The spectral gap from a supersymmetric partner

(a) On the line let W = −(1/2)e^(−x) − 1/2 + (3/2)e^x and H₋ = −d²/dx² + W² − W′. Its gap Δ is the slowest relaxation rate of the diffusion dX = −2W(X)dt + √2·dB. Bound Δ.
(b) As in (a), with W = −(1/2)e^(−x) − 2 + (3/2)e^x.
(c) As in (a), with W = −(1/2)e^(−x) − 3 + (3/2)e^x.

Bounds are rounded outwards (lower ones down, upper ones up). Percentages come from the rounded numbers as printed.

(a) With Q = d/dx + W, H₋ = Q†Q annihilates the normalizable exp(−∫W). QQ† has the same spectrum without that zero, so Δ is the lowest level of H = QQ† = −d²/dx² + V, with V = W² + W′. Put y = e^(−x) > 0, so that y′ = −y and V = y²/4 + y − 5/4 + 9/(4y²).

As H = H₋ + 2W′ and
  y(2W′ − 24/7) = y² − 24y/7 + 3 = (y − 12/7)² + 3/49 ≥ 0
the Bakry–Émery bound is Δ ≥ 24/7 > 3.42.

For real w(x), integrating ‖ψ′ + wψ‖² by parts gives H = A†A + U, with A = d/dx + w and U = V + w′ − w². As A†A ≥ 0, Δ ≥ inf U, and a number lies under U if the difference can be written with no negative term.

With w = ky + b + a/y, U = (1/4 − k²)y² + (−2bk − k + 1)y − 2ak − b² − 5/4 + (a − 2ab)/y + (9/4 − a²)/y², and inf U is largest near a = 1.50, b = −0.319 and k = −0.500. For w = −y/2 − 1/4 + 3/(2y),
  w′ = y/2 + 3/(2y) and w² = y²/4 + y/4 − 23/16 − 3/(4y) + 9/(4y²)
  U = 5y/4 + 3/16 + 9/(4y)
  y(U − 169/48) = 5y²/4 − 10y/3 + 9/4 = (5/4)(y − 4/3)² + 1/36 ≥ 0
so Δ ≥ 169/48 > 3.52.

No orthogonality is needed for an upper bound on the partner. Take ψ = φ = y³ e^(−2y), so that ψ′/φ = 2y − 3. Averaging over the normalized φ², ⟨yⁿ⁺¹⟩/⟨yⁿ⟩ = (n + 6)/4, so ⟨1/y²⟩ = 4/5, ⟨y⟩ = 3/2 and ⟨y²⟩ = 21/8. Then
  kinetic = ⟨4y² − 12y + 9⟩ = 21/2 − 18 + 9 = 3/2
  potential = ⟨y²/4 + y − 5/4 + 9/(4y²)⟩ = 21/32 + 3/2 − 5/4 + 9/5 = 433/160
and Δ ≤ 3/2 + 433/160 = 673/160 < 4.21.

So 3.52 ≤ Δ ≤ 4.21, a gap of 17% of Δ itself. Numerically (uncertified) Δ ≈ 3.972. On the same scale the lower bounds 3.42 and 3.52 miss it by 14% and 11%, and the upper by 6.0%.

(b) Put y = e^(−x) > 0, so that y′ = −y and V = y²/4 + 5y/2 + 5/2 − 9/(2y) + 9/(4y²).

As H = H₋ + 2W′ and
  y(2W′ − 24/7) = y² − 24y/7 + 3 = (y − 12/7)² + 3/49 ≥ 0
the Bakry–Émery bound is Δ ≥ 24/7 > 3.42.

With w = b + a/y, U = y²/4 + 5y/2 + 5/2 − b² + (−2ab + a − 9/2)/y + (9/4 − a²)/y², and inf U is largest near a = 1.50 and b = −1.73. For w = 3/(2y) − 5/3,
  w′ = 3/(2y) and w² = 25/9 − 5/y + 9/(4y²)
  U = y²/4 + 5y/2 − 5/18 + 2/y
  y(U − 13/3) = y³/4 + 5y²/2 − 83y/18 + 2 = (1/4)y(y − 2/3)² + (17/6)(y − 5/6)² + 7/216 ≥ 0
so Δ ≥ 13/3 > 4.33.

With w = ky + b + a/y, U = (1/4 − k²)y² + (−2bk − k + 5/2)y − 2ak − b² + 5/2 + (−2ab + a − 9/2)/y + (9/4 − a²)/y², and inf U is largest near a = 1.50, b = −1.38 and k = −0.500. For w = −y/2 − 4/3 + 3/(2y),
  w′ = y/2 + 3/(2y) and w² = y²/4 + 4y/3 + 5/18 − 4/y + 9/(4y²)
  U = 5y/3 + 20/9 + 1/y
  y(U − 24/5) = 5y²/3 − 116y/45 + 1 = (5/3)(y − 58/75)² + 11/3375 ≥ 0
so Δ ≥ 24/5 = 4.8.

Take ψ = φ = y³ e^(−3y), so that ψ′/φ = 3y − 3. Averaging over the normalized φ², ⟨yⁿ⁺¹⟩/⟨yⁿ⟩ = (n + 6)/6, so ⟨1/y²⟩ = 9/5, ⟨1/y⟩ = 6/5, ⟨y⟩ = 1 and ⟨y²⟩ = 7/6. Then
  kinetic = ⟨9y² − 18y + 9⟩ = 21/2 − 18 + 9 = 3/2
  potential = ⟨y²/4 + 5y/2 + 5/2 − 9/(2y) + 9/(4y²)⟩ = 7/24 + 5/2 + 5/2 − 27/5 + 81/20 = 473/120
and Δ ≤ 3/2 + 473/120 = 653/120 < 5.45.

So 4.80 ≤ Δ ≤ 5.45, a gap of 13% of Δ itself. Numerically (uncertified) Δ ≈ 5.107. On the same scale the lower bounds 3.42, 4.33 and 4.80 miss it by 33%, 15% and 6.0%, and the upper by 6.7%.

(c) Put y = e^(−x) > 0, so that y′ = −y and V = y²/4 + 7y/2 + 15/2 − 15/(2y) + 9/(4y²).

As H = H₋ + 2W′ and
  y(2W′ − 24/7) = y² − 24y/7 + 3 = (y − 12/7)² + 3/49 ≥ 0
the Bakry–Émery bound is Δ ≥ 24/7 > 3.42.

With w = b + a/y, U = y²/4 + 7y/2 + 15/2 − b² + (−2ab + a − 15/2)/y + (9/4 − a²)/y², and inf U is largest near a = 1.50 and b = −2.47. For w = 3/(2y) − 5/2,
  w′ = 3/(2y) and w² = 25/4 − 15/(2y) + 9/(4y²)
  U = y²/4 + 7y/2 + 5/4 + 3/(2y)
  y(U − 71/12) = y³/4 + 7y²/2 − 14y/3 + 3/2 = (y − 2/3)²(y/4 + 7/3) + (3/2)(y − 5/9)² ≥ 0
so Δ ≥ 71/12 > 5.91.

With w = ky + b + a/y, U = (1/4 − k²)y² + (−2bk − k + 7/2)y − 2ak − b² + 15/2 + (−2ab + a − 15/2)/y + (9/4 − a²)/y², and inf U is largest near a = 1.50, b = −2.21 and k = −0.500. For w = −y/2 − 9/4 + 3/(2y),
  w′ = y/2 + 3/(2y) and w² = y²/4 + 9y/4 + 57/16 − 27/(4y) + 9/(4y²)
  U = 7y/4 + 63/16 + 3/(4y)
  y(U − 497/80) = 7y²/4 − 91y/40 + 3/4 = (7/4)(y − 13/20)² + 17/1600 ≥ 0
so Δ ≥ 497/80 > 6.21.

Take ψ = φ = y⁴ e^(−6y), so that ψ′/φ = 6y − 4. Averaging over the normalized φ², ⟨yⁿ⁺¹⟩/⟨yⁿ⟩ = (n + 8)/12, so ⟨1/y²⟩ = 24/7, ⟨1/y⟩ = 12/7, ⟨y⟩ = 2/3 and ⟨y²⟩ = 1/2. Then
  kinetic = ⟨36y² − 48y + 16⟩ = 18 − 32 + 16 = 2
  potential = ⟨y²/4 + 7y/2 + 15/2 − 15/(2y) + 9/(4y²)⟩ = 1/8 + 7/3 + 15/2 − 90/7 + 54/7 = 809/168
and Δ ≤ 2 + 809/168 = 1145/168 < 6.82.

So 6.21 ≤ Δ ≤ 6.82, a gap of 9.5% of Δ itself. Numerically (uncertified) Δ ≈ 6.435. On the same scale the lower bounds 3.42, 5.91 and 6.21 miss it by 47%, 8.2% and 3.5%, and the upper by 6.0%.